Boundary terms in a cluster bound for the extended Hubbard model of poly(1,3-cyclobutadienylene sulfide)

An infinite chain of C4H2S units is modelled by one π orbital on each of the sites A, B, C, D (carbon); E (sulfur). Each cell's bonds, with the far end's cell offset in brackets, are of two types:
  α: A–B, A–D, B–C, C–D, with t = 2.4
  β: C–E, E–A(1), with t = 1.7
Coordination numbers are 3 for A and C, and 2 for B, D and E.

  H = Σ_bonds [−t T_ij + V q_i q_j] + Σ_sites (U/2) q_i²,

with T_ij = Σ_σ (c†_iσ c_jσ + h.c.) and q_i = n_i − Z_i. Here V = 5 and U = 11; Z = 1 on A, B, C and D; Z = 2 on E. Energies are in eV. There are n = 6/5 electrons per site, or 6 per cell, and e is the ground-state energy per site.

Take the cluster A0 B0 C0 E0, with sites numbered 1 to 4 in that order. Sites are named by position, so B1 is site B of cell 1. Which equalities between the means of equivalent operators raise its lower bound on e most, starting from equal weights?

Bounds are rounded outwards (lower ones down, upper ones up). Gaps and percentages come from the printed numbers.

Averaging a ground state over the lattice's symmetries keeps its energy and gives equivalent terms equal means. The equivalent sites are A ~ C and B ~ D. So if a cluster operator h has the same total coefficient, for each type of term, as one cell of H − μ Σ q_i, then 5e = ⟨h⟩, which is at least the lowest level λ of h over all sectors of particle number and Sᶻ. Each bound has its own best μ, and a cluster's means refer to a mixture of the lowest states of h with the right density. The cluster has the bonds α 12 23, β 34. Equal weights give
  h = −4.8(T_12 + T_23) − 3.4 T_34 + 5.5(q_1² + q_3² + q_4²) + 11 q_2² + 10(q_1 q_2 + q_2 q_3 + q_3 q_4) − μ[(q_1 + q_3 + q_4) + 2 q_2],
and e ≥ −2.5046 at μ ≈ 3.45. The largest sector has 36 states. Some of the means that should agree are (uncertified)
  q_1² 0.344, q_3² 0.479;
  T_12 1.565, T_23 0.992;
  q_1 q_2 −0.291, q_2 q_3 −0.211;
  q_1 0.115, q_3 0.285.

Upper bounds come from trial states. Uncorrelated sites, filled at random so as to minimize just the on-site terms, have energy 0. A Hartree–Fock state in a doubled cell (local spins up to 0.38, hardly any net spin) gives e ≤ −1.2331. Matrix-product states of bond dimension 16 and 40 give e ≤ −1.3848 and −1.3857. A gap is the distance from a lower bound to −1.3857, relative to the energy 1.3857 gained over the uncorrelated sites.

If operators F and G are equivalent in the lattice, a multiple of F − G may be added to h, and the best one forces ⟨F⟩ = ⟨G⟩. We write S_i for the spin at i, X_ij = Σ_σ (c†_iσ c_jσ + h.c.)(n_i,−σ − ½), Y_ij = Σ_σ (c†_iσ c_jσ + h.c.)(n_i,−σ − n_j,−σ)² and R_kij = c†_k↑ c†_k↓ (c_i↓ c_j↑ + c_j↓ c_i↑) + h.c. For the five types of operator whose means disagree most, among simple ones on up to three orbitals, imposing just the most violated relation gives
  Y_12 − Y_23, with mean 0.669: e ≥ −2.4535;
  T_12 − T_23, with mean 0.573: e ≥ −2.4584;
  q_3² T_12 − q_1² T_23, with mean 0.446: e ≥ −2.3834;
  q_3 T_12 − q_1 T_23, with mean 0.405: e ≥ −2.4433;
  S_2·S_3 − S_1·S_2, with mean 0.185: e ≥ −2.4642.
Each step below makes such trials and keeps the best, reoptimizing all coefficients. An arrow is a translation, and ~ another symmetry.
step | F | G | their sites | ⟨F⟩, ⟨G⟩ before | both after | lower bound | its rise as a share of the starting gap
1 | q_3² T_12 | q_1² T_23 | C0 A0 B0 ~ A0 B0 C0 | 0.728, 0.282 | 0.496 | −2.3834 | 11%
2 | Y_12 | Y_23 | A0 B0 ~ B0 C0 | 1.256, 0.916 | 1.083 | −2.3687 | 1.3%
3 | X_12 | X_32 | A0 B0 ~ C0 B0 | 0.201, 0.077 | 0.129 | −2.3575 | 1.0%
4 | T_23 | T_12 | B0 C0 ~ A0 B0 | 1.311, 1.300 | 1.308 | −2.3556 | 0.2%
5 | R_312 | R_123 | C0 A0 B0 ~ A0 B0 C0 | −0.051, −0.073 | −0.061 | −2.3547 | 0.1%
6 | q_3² S_1·S_2 | q_1² S_2·S_3 | C0 A0 B0 ~ A0 B0 C0 | −0.058, −0.062 | −0.061 | −2.3538 | 0.1%
7 | q_3 | q_1 | C0 ~ A0 | 0.218, 0.211 | 0.210 | −2.3506 | 0.3%
8 | q_3² | q_1² | C0 ~ A0 | 0.415, 0.406 | 0.410 | −2.3491 | 0.1%

Steps 1, 2, 3, 5 and 6 bring in operators that h did not contain. Rounded to three decimals, the final certificate, at μ = 2.212, adds to h
  0.651(q_3² T_12 − q_1² T_23) + 1.835(Y_12 − Y_23) + 4.101(X_12 − X_32) + 1.231(T_23 − T_12) + 1.306(R_312 − R_123) + 7.456(q_3² S_1·S_2 − q_1² S_2·S_3) + 4.891(q_3 − q_1) + 1.664(q_3² − q_1²).
With 0, 1, 2, … electrons the lowest levels are about 97.27, 57.71, 25.27, 4.40, −11.26, −11.745, −11.744, 2.38, 33.15. The proved minimum gives e ≥ −11.7455/5 = −2.3491.

Optimizing the weights of H's terms imposes 4 relations and gives −2.3562. Whole families, with P_ij = c†_i↑ c†_i↓ c_j↓ c_j↑ + h.c. and S_ij = ½ c†_i σ c_j + h.c. (σ being the Pauli matrices), add to that:
family | more relations | lower bound | share of that gap closed
+ S_i·S_j | 1 | −2.3530 | 0.3%
+ X_ij | 3 | −2.3543 | 0.2%
+ P_ij | 1 | −2.3550 | 0.1%
+ q_k² T_ij | 1 | −2.3554 | 0.1%
+ q_k T_ij | 1 | −2.3556 | 0.1%
+ q_i q_j² | 3 | −2.3557 | 0.1%
+ the families on up to two orbitals together | 10 | −2.3490 | 0.7%
+ the families on up to three orbitals together | 16 | −2.3490 | 0.7%
The single families' largest mismatches at the optimized weights are S_1·S_2 −0.227 against S_2·S_3 −0.240; X_23 −0.031 against X_21 −0.045; P_12 0.185 against P_23 0.175; q_3² T_12 0.503 against q_1² T_23 0.492; q_3 T_12 0.368 against q_1 T_23 0.355; q_1 q_2² 0.129 against q_3 q_2² 0.126.
The families q_i² q_j², Y_ij, S_k·S_ij, q_k S_i·S_j, q_k² S_i·S_j and R_kij, with six relations in all, gain next to nothing alone and have no row. The last row took <0.1 s from a warm start, and the eight chosen relations reach 99.9% of its gain over their starting point.

The gap 0.9633 of the best bound splits among the terms of H by the difference of their uncertified means:
term | coefficient per site | mean in the bound | in the best trial state | part of the gap
q_i² on A and C | 2.2 | 0.410 | 0.234 | −0.387
q_i² on B and D | 2.2 | 0.443 | 0.189 | −0.559
q_i² on E | 1.1 | 0.307 | 0.120 | −0.206
T_ij on α bonds | −1.92 | 1.312 | 0.866 | 0.856
q_i q_j on α bonds | 4 | −0.277 | −0.091 | 0.744
T_ij on β bonds | −0.68 | 0.737 | 0.447 | 0.197
q_i q_j on β bonds | 2 | −0.218 | −0.059 | 0.318

Result: −2.3490 ≤ e ≤ −1.3857 eV, a gap of 70%. The lower bound comes from adding the families on up to two orbitals together, by a separate certificate that is not shown. The best mean-field energy found, −1.2331, is too high by 0.1526 to 1.1159.